⁹¹Nb in the f5/2–p3/2–p1/2–g9/2 shell model with a surface delta force, spin 1/2

⁹¹Nb is modelled as 13 protons outside an inert ⁷⁸Ni core, in the finite basis of the orbits 0f5/2, 1p3/2, 1p1/2 and 0g9/2 at ε = 0, 1.1, 2.5 and 4 MeV. They interact only through the surface delta force −4πA δ(Ω₁₂), with all radial integrals set to 1 and A = 0.2 MeV. Bound E, the lowest of the 1,195 levels with spin I = 1/2 and either parity.

Bounds are rounded outwards (lower ones down, upper ones up). Gaps come from the printed numbers, and each set of other percentages is rounded to sum to 100%, counting any unlisted rest.

Some diagonal elements of the interaction V, in MeV:
p3/2–p3/2, J = 0, 2: −0.40, −0.08
p3/2–p1/2, J = 1, 2: 0, −0.16
p3/2–g9/2, J = 3…6: −0.38, 0, −0.12, 0
p1/2–p1/2, J = 0: −0.20
p1/2–g9/2, J = 4, 5: 0, −0.18
g9/2–g9/2, J = 0, 2, 4, 6, 8: −1.00, −0.24, −0.13, −0.07, −0.04
Between J = 0 pairs in f5/2, p3/2, p1/2, g9/2, V ≈ [−0.60, −0.49, −0.35, −0.77; −0.49, −0.40, −0.28, −0.63; −0.35, −0.28, −0.20, −0.45; −0.77, −0.63, −0.45, −1.00].

Average over all determinants of (f5/2)⁶ (p3/2)⁴ (p1/2)² (g9/2)¹. Pair counts times means of the unrounded V are 15·(−0.120) for f5/2–f5/2, 24·(−0.100) for f5/2–p3/2, 12·(−0.100) for f5/2–p1/2, 6·(−0.100) for f5/2–g9/2, 6·(−0.133) for p3/2–p3/2, 8·(−0.100) for p3/2–p1/2, 4·(−0.100) for p3/2–g9/2, 1·(−0.200) for p1/2–p1/2 and 2·(−0.100) for p1/2–g9/2. With Σε = 13.4, this centroid, taken without regard to spin, is 5.00.

H is the sum over 78 pairs of V + (ε₁ + ε₂)/12, whose lowest eigenvalues are at least −1.865 (J = 0⁺), −0.678 (J = 2⁺), −0.262 (J = 4⁺) and −0.022 (J = 3⁻). So E ≥ 78·(−1.865) ≥ −145.47. By Sasaki's bound one pair state holds at most (13 − 1)/2 = 6 pairs, so filling the multiplets gives E ≥ 6·(−1.865) + 30·(−0.678) + 42·(−0.262) ≥ −42.54.

Minimizing ⟨H⟩ over two-body density matrices that obey necessary conditions gives a lower bound. Coupled to good angular momentum, the matrix has 65 entries, with ⟨I²⟩ = 3/4. D, Q and G require ⟨O†O⟩ ≥ 0 for O = aa, a†a† and a†a, and T1 and T2 require ⟨O†O + OO†⟩ ≥ 0 for a†a†a† and a†a†a, in blocks labelled by the rank and parity of O. Where a row's optimum clearly violates a block not yet imposed, one is named.
conditions | blocks, largest size | E ≥ | gap | violated eigenvalue | time
D | 13, 6 | −82.77 | 4005% | G(1⁺): −7.3 | 20 ms
DQ | 26, 6 | −26.07 | 1428% | G(1⁺): −3.5 | 30 ms
DG | 29, 9 | 3.34 | 91% | Q(0⁺): −0.29 | 60 ms
DQG | 42, 9 | 3.86 | 68% | T2(1/2⁺): −0.019 | 70 ms
+T1 | 63, 16 | 3.98 | 62% | T2(7/2⁺): −0.0063 | 0.2 s
+T2 | 88, 50 | 4.02 | 60% | – | 1 s
From above, diagonalization in the better parity sector (18,521 states, 2 s) gives 5.35. So 4.02 ≤ E ≤ 5.35 MeV, with the lower bound from the +T2 row, whose own certificate isn't printed. Gaps to that upper bound are shares of 2.20 MeV, the depth of V's lowest eigenvalue.

In the trial state, the DQG certificate's squares make up its gap of 1.49 MeV (G 86%, Q 12%, D 2%). Of its 16 G blocks, these matter most. Listed, from unrounded values, are the lowest eigenvalue at the DQ optimum, the MeV lost if the block is dropped, its squares' value in the trial state, and the main transitions in its leading square.
block | eigenvalue | loss | value | transitions
(1⁺) | −3.50 | 0.35 | 0.44 | 41% p3/2→f5/2, 21% f5/2→p3/2, 14% p3/2→p3/2
(3⁺) | −2.90 | 0.13 | 0.34 | 52% p1/2→f5/2, 17% f5/2→f5/2, 12% p3/2→f5/2
(3⁻) | −1.56 | 0.057 | 0.01 | 61% g9/2→p3/2, 37% g9/2→f5/2
(2⁻) | −1.13 | 0.044 | 0.01 | 98% g9/2→f5/2
(4⁻) | −1.72 | 0.023 | 0.14 | 43% g9/2→p1/2, 30% g9/2→f5/2, 24% g9/2→p3/2
(5⁻) | −1.72 | 0.018 | 0.06 | 56% g9/2→f5/2, 26% g9/2→p1/2, 15% g9/2→p3/2
(2⁺) | −3.19 | 0.015 | 0.26 | 31% p3/2→f5/2, 30% p1/2→p3/2, 19% f5/2→p3/2

The orbits' occupations (uncertified), and the number of pairs in the fullest J = 0 state:
optimum | f5/2 | p3/2 | p1/2 | g9/2 | pairs
DQ | 4.66 | 2.34 | 1.00 | 5.00 | 22.33
DQG | 5.92 | 3.92 | 1.87 | 1.29 | 1.26
+T1 | 5.91 | 3.88 | 1.82 | 1.39 | 1.36
+T2 | 5.92 | 3.90 | 1.81 | 1.37 | 1.34
diagonalization | 5.95 | 3.94 | 1.00 | 2.11 | 1.28

With ⟨H⟩ ≤ 5.35 added, the last rung proves that the lowest state has, on average, 5.30 to 6.00 nucleons in f5/2, 3.10 to 4.00 in p3/2, 0.54 to 2.00 in p1/2 and 1.24 to 2.73 in g9/2.